Glauber dynamics of the Ising antiferromagnet in a field on the martini lattice

Every site of the martini lattice, a honeycomb with every second site replaced by a triangle (each triangle site has 2 triangle bonds and 1 linking bond; each lone site has 3 linking bonds) has a spin + or −. A configuration's weight has a factor 1/2 per bond with equal spins and 2 per +. At rate 1 each site is redrawn given the rest. Bound the generator's least nonzero decay rate Δ, for all large periodic systems whose sides are multiples of 6 cells.

All bounds and ranges are rounded outwards (lower limits down, upper ones up). The percentage width comes from the printed bounds.

Dobrushin's bound. A one-site difference between two coupled copies heals at rate 1. It spreads to a neighbour no faster than its influence, the total variation by which it changes that neighbour's law. So Δ ≥ 1 − Σ influence. Throughout, outside neighbours are treated as independent, even if shared or adjacent, which only adds cases. A site's law, as one neighbour (the partner) changes, with one row for each value of its odds:
other neighbours | odds +:− without the partner | P(+) if the partner is +, − | influence
triangle site, triangle bond:
triangle +, linking + | 1:2 | 1/5, 1/2 | 3/10
triangle +, linking − | 2:1 | 1/2, 4/5 | 3/10
triangle −, linking − | 8:1 | 4/5, 16/17 | 12/85
triangle site, linking bond:
triangle ++ | 1:2 | 1/5, 1/2 | 3/10
triangle +− | 2:1 | 1/2, 4/5 | 3/10
triangle −− | 8:1 | 4/5, 16/17 | 12/85
lone site, linking bond:
linking ++ | 1:2 | 1/5, 1/2 | 3/10
linking +− | 2:1 | 1/2, 4/5 | 3/10
linking −− | 8:1 | 4/5, 16/17 | 12/85
Here 1 − max(2·0.3 + 1·0.3, 3·0.3) gives Δ ≥ 1/10.

Pairs. Minus the generator is a sum H of projectors hₓ = 1 − (conditional average over site x), which commute unless adjacent, so H² ≥ H + Σ{h,h′} over bonds. Also {h,h′} ≥ −c(th + h′/t) for any t > 0, with c the two sites' maximal correlation given the rest. The largest distinct values:
bond | their odds without each other | joint weights | c²
triangle | 1:2, 1:2 | [[1,4], [4,4]] | 12²/(5·8·5·8) = 9/100
linking | 1:2, 1:2 | [[1,4], [4,4]] | 12²/(5·8·5·8) = 9/100
So the largest c on each bond equals the largest influence, and this gains nothing on Dobrushin.

The coefficient of h may depend on the other sites, which h leaves alone. An exact check shows {h,h′} + ah + a′h′ ≥ 0 with these a, listed by the site's odds without its partner, for partner +, −:
triangle site, triangle bond: 1:2 → 0.286, 0.306; 2:1 → 0.275, 0.363; 8:1 → 0.131, 0.286
lone site, linking bond: 1:2 → 0.286, 0.306; 2:1 → 0.275, 0.363; 8:1 → 0.131, 0.286
triangle site, linking bond: 1:2 → 0.286, 0.306; 2:1 → 0.275, 0.363; 8:1 → 0.131, 0.286
Over its bonds, a site's a add up, for example, to 2·0.286 + 0.286 = 0.858 amid triangle ++, linking + (triangle); 0.306 + 0.275 + 0.275 = 0.856 amid triangle +−, linking + (triangle); 2·0.275 + 0.306 = 0.856 amid triangle ++, linking − (triangle); 0.363 + 0.131 + 0.363 = 0.857 amid triangle +−, linking − (triangle); 2·0.363 + 0.131 = 0.857 amid triangle −−, linking + (triangle); 0.306 + 2·0.275 = 0.856 amid linking ++− (lone); 2·0.363 + 0.131 = 0.857 amid linking +−− (lone). The largest possible sum is 0.858, so Δ ≥ 0.142.

Clusters. A semidefinite program shares the products in H² among the bonds and the connected sets of k sites, so that each set's Σb{h,h′} + Σah is ≥ 0 for every boundary. Then Δ ≥ 1 − Σa, summed over the sets that contain a site.
k | shapes | boundary cases | Δ ≥ (each a constant) | Δ ≥ (each a depends on the neighbours) | unknowns in the latter | seconds
2 | 2 | 15 | 0.0999 | 0.144 | 18 | 0.02
3 | 3 | 49 | 0.308 | 0.344 | 62 | 0.07
4 | 4 | 91 | 0.331 | 0.352 | 106 | 0.6
5 | 5 | 195 | 0.338 | 0.355 | 184 | 7
Without the positive products of non-neighbours, k = 5 gives 0.343.

Upper bound. Δ ≤ ⟨H²⟩/⟨H⟩ for any test function. Take Σεₓuₓ, with u = 1, −1 on +, − and ε having phases in multiples of π/3 whose differences have mean cosine −1/2 on triangle bonds and −1 on linking bonds (averaging over the pattern's symmetric images gives every such bond that mean), of size 3:4 on triangle and lone sites. With dₓ = hₓuₓ, the ratio is 1 + 2Σ_bonds Re(ε*ε′)⟨dd′⟩/Σ_sites |ε|²⟨d²⟩. Each average lies between its extremes over all boundary conditions of a surrounding patch:
patch | ⟨d²⟩ triangle | ⟨d²⟩ lone | ⟨dd′⟩ triangle | ⟨dd′⟩ linking | Δ ≤
6 sites (0.01 s) | 0.675 to 0.822 | 0.575 to 0.789 | 0.166 to 0.242 | 0.164 to 0.232 | 0.533
10 sites (0.02 s) | 0.701 to 0.8 | 0.671 to 0.749 | 0.176 to 0.227 | 0.179 to 0.222 | 0.475
14 sites (0.03 s) | 0.739 to 0.784 | 0.694 to 0.746 | 0.183 to 0.222 | 0.189 to 0.212 | 0.440
20 sites (0.6 s) | 0.749 to 0.781 | 0.708 to 0.741 | 0.195 to 0.215 | 0.195 to 0.21 | 0.414
Per cell, the last is 1 + (−27·0.195 − 72·0.195)/(27·0.781 + 16·0.741). So 0.355 ≤ Δ ≤ 0.414, a width of 14% of the upper bound.